A trapped particle with a non-parabolic dispersion

A particle on the line has the energy K + 4x², with ħ = 1 and K = 36p⁴ − 4p³ + 2p, where p is its momentum. Enclose its lowest level, written 4E₀.

In momentum space the trap acts as the kinetic energy and K as the potential. Renaming p as x and dividing by 4 gives H = −d²/dx² + V. Here V = 9x⁴ − x³ + x/2.

For real W(x), integrating ‖ψ′ + Wψ‖² by parts gives H = A†A + U, with A = d/dx + W and U = V + W′ − W². As A†A ≥ 0, E₀ ≥ inf U, and a number lies under U if the difference can be written with no negative term.

With W = ax, U = 9x⁴ − x³ − a²x² + x/2 + a, and inf U is largest near a = 2.12. For W = 2x,
  W′ = 2 and W² = 4x²
  U = 9x⁴ − x³ − 4x² + x/2 + 2
  U − 7/5 = 9x⁴ − x³ − 4x² + x/2 + 3/5 = 9(x² − x/18 − 1/4)² + (5/12)(x + 3/10)² + x²/18 ≥ 0
so E₀ ≥ 7/5 = 1.4.

Upper bound. The mean energy of any trial state is at least E₀. Take ψ = φ = e^(−3x²/2), so that ψ′/φ = −3x. Averaging over the normalized φ², x is Gaussian with mean 0 and variance 1/6, so ⟨x⟩ = 0, ⟨x²⟩ = 1/6, ⟨x³⟩ = 0 and ⟨x⁴⟩ = 1/12. Then
  kinetic = ⟨9x²⟩ = 3/2
  potential = ⟨9x⁴ − x³ + x/2⟩ = 3/4
and E₀ ≤ 3/2 + 3/4 = 9/4 = 2.25.

So 1.40 ≤ E₀ ≤ 2.25, a gap of 37% of the zero-point energy (2.28). Numerically (uncertified) E₀ ≈ 2.205. On the same scale the lower bound misses it by 35%, and the upper by 2.0%.